A Schur complement for the quantum dimer model on a graph of eight sites and 14 bonds

The bonds ⟨ij⟩ are 1–2, 1–3, 1–4, 2–5, 2–6, 3–5, 3–7, 4–6, 4–7, 4–8, 5–8, 6–7, 6–8, 7–8. The states are the coverings of all sites by disjoint bonds. Each way of re-pairing two dimers has amplitude −t, and adds v to the energy of the covering that allows it. Enclose the lowest eigenvalue E₀ for
  (a) t = 1; v = 3
  (b) t = 2; v = 3
  (c) t = 3; v = −2
  (d) t = 2; v = 5

Bounds, including intermediate ones, are rounded outwards (lower ones down, upper ones up). Percentages come from the rounded numbers as printed.

(a) No off-diagonal element is positive, so by Perron–Frobenius some ground state is nonnegative and has every symmetry. Up to the site permutations (1 2 5 3)(4 6 8 7) and (1 5)(4 8), the amplitudes (with their weights) are ψ₁ on [1–2 3–5 4–6 7–8] (2), ψ₂ on [1–2 3–5 4–7 6–8] (2), ψ₃ on [1–2 3–5 4–8 6–7] (2), ψ₄ on [1–2 3–7 4–6 5–8] (4), ψ₅ on [1–4 2–6 3–7 5–8] (1). The weight w counts the configurations that share an amplitude. H is symmetric for the squared norm Σ wψ², and ⟨H⟩ = Σ wψ(Hψ)/Σ wψ². On the amplitudes, H acts as
  (Hψ)₁ = 15ψ₁ − 2ψ₂ − ψ₃ − 2ψ₄
  (Hψ)₂ = −2ψ₁ + 9ψ₂ − ψ₃
  (Hψ)₃ = −ψ₁ − ψ₂ + 8ψ₃
  (Hψ)₄ = −ψ₁ + 6ψ₄ − ψ₅
  (Hψ)₅ = −4ψ₄ + 12ψ₅

Single out ψ₄, which has the lowest diagonal entry. Call its index a, and write Hₐₖ for the coefficient of ψₖ in (Hψ)ₐ. The block Q of the other amplitudes has no positive off-diagonal element. So for any positive vector u, it exceeds the diagonal matrix of the ratios dₖ = (Qu)ₖ/uₖ by a sum of squares. Eliminating those amplitudes then proves H ≥ E, if E is below every dₖ and Σₖ HₐₖHₖₐ/(dₖ − E) ≤ Hₐₐ − E. With u = (1, …, 1) the ratios are 12, 6, 6, 12, and E = 5.12 passes:
  2/(12 − 5.12) + 4/(12 − 5.12) ≤ 0.8721 ≤ 6 − 5.12 = 0.88.

With u = (10, 7, 6, 23) the ratios are 13, 37/7, 31/6, 12, and E = 5.16 passes:
  2/(13 − 5.16) + 4/(12 − 5.16) ≤ 0.8399 ≤ 6 − 5.16 = 0.84.

For an upper bound, ψ = (3, 2, 2, 12, 7) has Hψ = (15, 10, 11, 62, 36) and ⟨H⟩ = (90 + 40 + 44 + 2976 + 252)/(18 + 8 + 8 + 576 + 49) = 3402/659 ≤ 5.1624. Second-order perturbation theory, Hₐₐ − Σₖ HₐₖHₖₐ/(Hₖₖ − Hₐₐ), gives 6 − 2/9 − 2/3 ≈ 5.111, provably too low.

Hence 5.16 ≤ E₀ ≤ 5.1624, a gap of 0.29% of the trial energy's depth below the best unsymmetrized configuration (at 6). Numerically (uncertified) E₀ ≈ 5.16183, so the lower bound has 76% of the slack.

(b) Now
  (Hψ)₁ = 15ψ₁ − 4ψ₂ − 2ψ₃ − 4ψ₄
  (Hψ)₂ = −4ψ₁ + 9ψ₂ − 2ψ₃
  (Hψ)₃ = −2ψ₁ − 2ψ₂ + 7ψ₃
  (Hψ)₄ = −2ψ₁ + 6ψ₄ − 2ψ₅
  (Hψ)₅ = −8ψ₄ + 12ψ₅

Single out ψ₄. With u = (1, …, 1) the ratios are 9, 3, 3, 12, and E = 2.92 passes:
  8/(9 − 2.92) + 16/(12 − 2.92) ≤ 3.0780 ≤ 6 − 2.92 = 3.08.

For an upper bound, ψ = (5, 5, 5, 8, 7) has Hψ = (13, 15, 15, 24, 20) and ⟨H⟩ = (130 + 150 + 150 + 768 + 140)/(50 + 50 + 50 + 256 + 49) = 1338/455 ≤ 2.9407. Second-order perturbation theory gives 6 − 8/9 − 8/3 ≈ 2.444, provably too low.

Hence 2.92 ≤ E₀ ≤ 2.9407, a gap of 0.68% of the trial energy's depth below the best unsymmetrized configuration (at 6). Numerically E₀ ≈ 2.9394, so the lower bound has 94% of the slack.

(c) Now
  (Hψ)₁ = −10ψ₁ − 6ψ₂ − 3ψ₃ − 6ψ₄
  (Hψ)₂ = −6ψ₁ − 6ψ₂ − 3ψ₃
  (Hψ)₃ = −3ψ₁ − 3ψ₂ − 9ψ₃
  (Hψ)₄ = −3ψ₁ − 4ψ₄ − 3ψ₅
  (Hψ)₅ = −12ψ₄ − 8ψ₅

Single out ψ₁. With u = (24, 21, 11, 14) the ratios are −69/8, −87/7, −86/11, −122/7, and E = −17.6 passes:
  36/(−69/8 + 17.6) + 9/(−87/7 + 17.6) + 18/(−86/11 + 17.6) ≤ 7.5917 ≤ −10 + 17.6 = 7.6.

For an upper bound, ψ = (10, 7, 6, 3, 4) has Hψ = (−178, −120, −105, −54, −68) and ⟨H⟩ = (−3560 − 1680 − 1260 − 648 − 272)/(200 + 98 + 72 + 36 + 16) = −3710/211 ≤ −17.5829. Second-order perturbation theory gives −10 − 9 − 9 − 3 = −31, provably too low.

Hence −17.6 ≤ E₀ ≤ −17.5829, a gap of 0.23% of the trial energy's depth below the best unsymmetrized configuration (at −10). Numerically E₀ ≈ −17.5896, so the lower bound has 61% of the slack.

(d) Now
  (Hψ)₁ = 25ψ₁ − 4ψ₂ − 2ψ₃ − 4ψ₄
  (Hψ)₂ = −4ψ₁ + 15ψ₂ − 2ψ₃
  (Hψ)₃ = −2ψ₁ − 2ψ₂ + 13ψ₃
  (Hψ)₄ = −2ψ₁ + 10ψ₄ − 2ψ₅
  (Hψ)₅ = −8ψ₄ + 20ψ₅

Single out ψ₄. With u = (1, …, 1) the ratios are 19, 9, 9, 20, and E = 7.94 passes:
  8/(19 − 7.94) + 16/(20 − 7.94) ≤ 2.0501 ≤ 10 − 7.94 = 2.06.

For an upper bound, ψ = (4, 3, 3, 12, 8) has Hψ = (34, 23, 25, 96, 64) and ⟨H⟩ = (272 + 138 + 150 + 4608 + 512)/(32 + 18 + 18 + 576 + 64) = 1420/177 ≤ 8.0226. Second-order perturbation theory gives 10 − 8/15 − 8/5 ≈ 7.867, provably too low.

Hence 7.94 ≤ E₀ ≤ 8.0226, a gap of 4.2% of the trial energy's depth below the best unsymmetrized configuration (at 10). Numerically E₀ ≈ 8.0212, so the lower bound has 98% of the slack.